Ground-space overlaps and the gap of a qutrit chain with a matrix-product ground state

On an infinite chain with the states |0⟩, |1⟩, |2⟩, Ω has amplitudes ⋯A(s₁)A(s₂)⋯, where
A(0) = [[0,1], [2,0]]
A(1) = [[1,1], [1,2]]
A(2) = [[1,2], [0,0]]
In H = Σhᵢ, each h projects 2 adjacent sites on the kernel of their density matrix in Ω. Bound the bulk gap Δ.

All bounds are rounded outwards (lower ones down, upper ones up). Percentages come from the printed bounds.

The entries of A(s₁)A(s₂) give the 2-site states that occur in Ω:
(1,1): 2|00⟩ + |01⟩ + 2|10⟩ + 2|11⟩ + |12⟩ + 4|20⟩ + 3|21⟩ + |22⟩
(1,2): 2|01⟩ + |10⟩ + 3|11⟩ + 2|12⟩ + |20⟩ + 5|21⟩ + 2|22⟩
(2,1): 2|01⟩ + 2|02⟩ + 4|10⟩ + 3|11⟩ + |12⟩
(2,2): 2|00⟩ + 2|01⟩ + 4|02⟩ + |10⟩ + 5|11⟩ + 2|12⟩
They span 4 of 9 dimensions. Products of length 2 span all 2×2 matrices and 3 sites have exactly 4 zero-energy states. So on any longer stretch those differ only by their end indices, and Ω is the infinite chain's only one.

Lower bounds. Let εₘ be the least nonzero level of m consecutive terms with open ends. Terms more than 1 apart commute, so their products are ≥ 0, and ‖h‖ ≤ 1. Squaring the block and adding its translates, as Knabe did, then gives Δ ≥ (mεₘ − 1)/(m − 1). Gosset and Mozgunov's weights j(m + 1 − j) on the terms give (35/32)(ε₅ − 1/7) at m = 5. A semidefinite program also finds a γ for which H² − γH splits into positive m-term pieces and positive distant products, so Δ ≥ γ.
m | largest matrix | εₘ ≥ | Knabe | Gosset–Mozgunov | unknowns in the program | γ | seconds
2 | 27 | 0.2868 | none | none | 15 | 0.120 | 0.02
3 | 81 | 0.2545 | none | none | 276 | 0.2932 | 0.1
4 | 243 | 0.2569 | 0.0092 | 0.0677 | 3003 | 0.29710 | 8
5 | 729 | 0.2668 | 0.0835 | 0.135 | – | not run | 0.4

The transfer map E(X) = ΣA(s)XA(s)ᵀ is [[2,3,3,6], [1,2,3,2], [1,3,2,2], [5,2,2,4]] on X₁₁,X₁₂,X₂₁,X₂₂. From (x + 1)(x − 11)(x² − 6) = 0 its top eigenvalue is λ = 11, with left eigenvector L = [[34,33], [33,48]] and right R = [[2,1], [1,2]]. The next in modulus is 2.45, so the correlation length is 0.666.

Inner products of n-site ground states are entries of Eⁿ:
E²: [[40,33,33,48], [17,20,19,24], [17,19,20,24], [34,33,33,54]]
E³: [[386,381,381,564], [193,196,197,276], [193,197,196,276], [404,375,375,552]]
E⁴: [[4354,4191,4191,6096], [2159,2114,2113,3048], [2159,2113,2114,3048], [4318,4191,4191,6132]]
E⁵: [[47570,46209,46209,67272], [23785,23140,23141,33600], [23785,23141,23140,33600], [47678,46173,46173,67200]]
They fix δ = ‖G_XY G_YZ − G_XYZ‖, where G projects on the zero-energy states of adjacent stretches X, Y, Z. Following Fannes, Nachtergaele and Werner, cover the chain by blocks XY of m terms, s = |X| = |Z| sites apart. Each is at least εₘ(1 − G), and those projectors add up to an operator with gap at least 1 − 2δ. Averaging over the s placements gives Δ ≥ (s/m)εₘ(1 − 2δ):
2+1+2 sites: δ ≤ 0.675, no bound
2+2+2 sites: δ ≤ 0.124, Δ ≥ (2/3)·0.2545·0.752 ≥ 0.127
3+2+3 sites: δ ≤ 0.122, Δ ≥ (3/4)·0.2569·0.756 ≥ 0.145
3+3+3 sites: δ ≤ 0.0352, Δ ≥ (3/5)·0.2668·0.9296 ≥ 0.148
Nachtergaele's martingale method instead sorts an excitation by the leftmost site Z at which it leaves the ground space. If YZ has n sites and m terms, X is infinite and δ√n < 1, then Δ ≥ εₘ(1 − δ√n)²/m:
∞+2+1 sites: δ ≤ 0.126, δ√3 ≤ 0.219, Δ ≥ 0.2868·0.781²/2 ≥ 0.0874
∞+3+1 sites: δ ≤ 0.0464, δ√4 ≤ 0.093, Δ ≥ 0.2545·0.907²/3 ≥ 0.0697
∞+4+1 sites: δ ≤ 0.00715, δ√5 ≤ 0.016, Δ ≥ 0.2569·0.984²/4 ≥ 0.0621
∞+5+1 sites: δ ≤ 0.00236, δ√6 ≤ 0.006, Δ ≥ 0.2668·0.994²/5 ≥ 0.0527

One site has density matrix [[584,849,434], [849,1470,768], [434,768,476]]/2530. A single mode Σₓe^(ikx)(Oₓ − ⟨O⟩)Ω is orthogonal to Ω, so Δ is at most its energy f/S, where f and S are the Fourier sums over all x of ⟨O₀†HOₓ⟩ and of the connected Cₓ = ⟨O₀†Oₓ⟩. Cₓ and S come from unrounded values:
O | ⟨O⟩ | C₀, C₁, C₂ | f | k | S | Δ ≤
|0⟩⟨0| | 0.231 | 0.178, −0.0202, 0.00448 | 0.1545 + 0.003272 cos k | π | 0.2295 | 0.659
|0⟩⟨1| | 0.336 | 0.468, 0.00126, 0.00502 | 0.4603 + 0.03417 cos k | π | 0.4767 | 0.894
|0⟩⟨2| | 0.172 | 0.159, 0.0204, −0.000713 | 0.193 + 0.0341 cos k | 0 | 0.199 | 1.15
|1⟩⟨0| | 0.336 | 0.118, 0.00126, 0.00502 | 0.162 − 0.00803 cos k | 0 | 0.131 | 1.18
|1⟩⟨1| | 147/253 | 0.243, 0.0225, −0.00421 | 0.338 + 0.0775 cos k | 2π/3 | 0.227 | 1.32
|1⟩⟨2| | 0.304 | 0.0960, −0.00307, 0.00153 | 0.1316 − 0.003854 cos k | π | 0.1065 | 1.28
|2⟩⟨0| | 0.172 | 0.201, 0.0204, −0.000713 | 0.234 + 0.0485 cos k | 2π/3 | 0.183 | 1.15
|2⟩⟨1| | 0.304 | 0.489, −0.00307, 0.00153 | 0.511 + 0.0510 cos k | π | 0.499 | 0.922
|2⟩⟨2| | 0.188 | 0.153, −0.0183, 0.00503 | 0.148 + 0.0308 cos k | π | 0.202 | 0.581
Optimizing a plane wave of one tensor that replaces the A's on 1, 2, 3, 4, 5 sites (8, 24, 72, 216, 648 parameters, 1 s) gives Δ ≤ 0.3048, 0.29757, 0.29743, 0.29742, 0.29742 at k = π.

So 0.29710 ≤ Δ ≤ 0.29742, a width of 0.11% of the upper bound. Overlapping blocks reach 50% of the upper bound, and the martingale method 29%.